Two-sided bounds on the π ionization energies of 3-borylaniline

3-Borylaniline, C₆H₈BN, is the planar ring C(NH₂)–CH–C(BH₂)–CH–CH–CH, numbered 1 to 6 in that order, with N7 on C1 and B8 on C3. The ring atoms lie on a circle in the yz plane, with z pointing from its centre to C1 and numbers increasing from +z towards +y, and outside bonds are radial (120° angles within substituents). It has C1–C2 = 1.41, C2–C3 = 1.41, C3–C4 = 1.41, C4–C5 = 1.40, C5–C6 = 1.40, C6–C1 = 1.41, C1–N7 = 1.38, C3–B8 = 1.54, N–H = 1.01, C–H = 1.09 and B–H = 1.19 Å. Ĥ is the Coulomb Hamiltonian of 8 π electrons (48 more are frozen) in 8 orbitals: π₁² π₂² π₃² π₄² of Hartree–Fock (RHF) in cc-pVDZ, and the 4 virtual π combinations closest to the STO-3G space. Its rounded integrals define a finite-basis problem, not the continuum one. Energies are in eV, with totals counted from E(RHF) = −311.010 Eh. The Fock levels are π₁ −14.45 (31% on N7), π₂ −12.02 (39% on N7), π₃ −9.23 (26% on C6), π₄ −7.70 (26% on C4), π₅ 4.30 (50% on B8), π₆ 6.97 (29% on C5), π₇ 8.76 (37% on B8) and π₈ 13.24 (23% on C3). Percentages are uncertified weights of orbitals on atoms and, below, of vectors in excitations i → a of the RHF determinant (only the largest are listed).

ψ is the lowest of 1764 ¹A′ states (in Cs). Bound the vertical ionization energies I₁ ≤ I₂ ≤ …, counted within each symmetry, to ²A″ states of C₆H₈BN⁺ in the same orbitals, with trial spaces of up to n + 1 holes and n particles (1h, 2h1p, …) and sharp floors under higher levels. Bounds are rounded outwards. Widths are taken from the printed bounds; other table entries, intermediate steps and diagnostics use unrounded values.

As exceptions, the intervals for I + ε and comparisons between bounds come from the printed numbers. In the tables, the Ritz value θ₁ is an upper bound, and so is rounded up.

A converged Temple bound fixes ψ's energy at −1.7563. Counted from there, Ritz values θ_j are upper bounds on I_j. Let W be the Gram matrix of their residuals, with W₁₁ = σ₁². Let β_m be level m + 1, rounded down after an untimed diagonalization and proved by a Cholesky factorization, so that I_(m+1) ≥ β_m. If θ_m < β_m, the eigenvalues of the m×m matrix θ_j δ_jk − W_jk/√((β_m − θ_j)(β_m − θ_k)) are lower bounds on I₁ to I_m (Lehmann; Temple for m = 1).

²A″ has 2352 states, beginning with 89% π₄ hole, 87% π₃ hole, 75% π₂ hole and 58% π₁ hole, and β₁ = 9.01, β₂ = 10.93 and β₃ = 12.76. The bare π₄ hole has θ = 7.702 + 1.756, and 31% of its variance is from 2h1p terms; its largest part is 5.6% π₂ π₄ → π₆. At 3h2p, θ₁ = 7.596, θ₂ = 9.115, W₁₁ = 3.726, W₂₂ = 3.328 and |W₁₂| = 0.07076. Temple gives I₁ ≥ 7.596 − 3.726/(9.01 − 7.596) ≈ 4.96. For m = 2 the diagonal is 7.596 − 3.726/3.334 = 6.48 and 9.115 − 3.328/1.815 = 7.28, and the coupling 0.07076/√(3.334×1.815) = 0.0288, so I₁ ≥ 6.47 and I₂ ≥ 7.28.
space | size | ms | θ₁ | σ₁ | I₁ ≥ (m = 1) | I₁ ≥ (m = 2) | I₁ ≥ (m = 3) | I₂ without β₁ | I₃ without β₂
1h | 4 | 17 | 9.46 | 6.15 | – | – | – | ≤ 10.99 | ≤ 13.79
2h1p | 68 | 18 | 8.69 | 5.18 | −72.91 | −19.82 | −56.64 | [0.77, 10.11] | [2.17, 12.35]
3h2p | 412 | 30 | 7.60 | 1.93 | 4.96 | 6.47 | 6.80 | [7.99, 9.12] | [8.21, 11.10]
4h3p | 1176 | 190 | 7.53 | 1.18 | 6.58 | 7.11 | 7.24 | [8.77, 9.05] | [10.01, 10.98]
5h4p | 1940 | 1100 | 7.495 | 0.239 | 7.456 | 7.477 | 7.483 | [9.0115, 9.0204] | [10.892, 10.938]
6h5p | 2284 | 2000 | 7.4937 | 0.108 | 7.4859 | 7.4902 | 7.4914 | [9.0192, 9.0199] | [10.9275, 10.9368]
At 6h5p, m = 3 is 3.4 times as tight as Temple.

The best bounds, including those from β, compare with Koopmans' theorem (ε is the Fock level, as rounded) as follows, for the distinct tabulated levels enclosed to within 2 eV:
state | largest part | I | width/I | Koopmans' −ε | I + ε
1 ²A″ | 89% π₄ hole | [7.4914, 7.4937] | 0.031% | 7.70 | [−0.2086, −0.2063]
2 ²A″ | 87% π₃ hole | [9.0192, 9.0199] | 0.0078% | 9.23 | [−0.2108, −0.2101]
3 ²A″ | 75% π₂ hole | [10.93, 10.9368] | 0.062% | 12.02 | [−1.0900, −1.0832]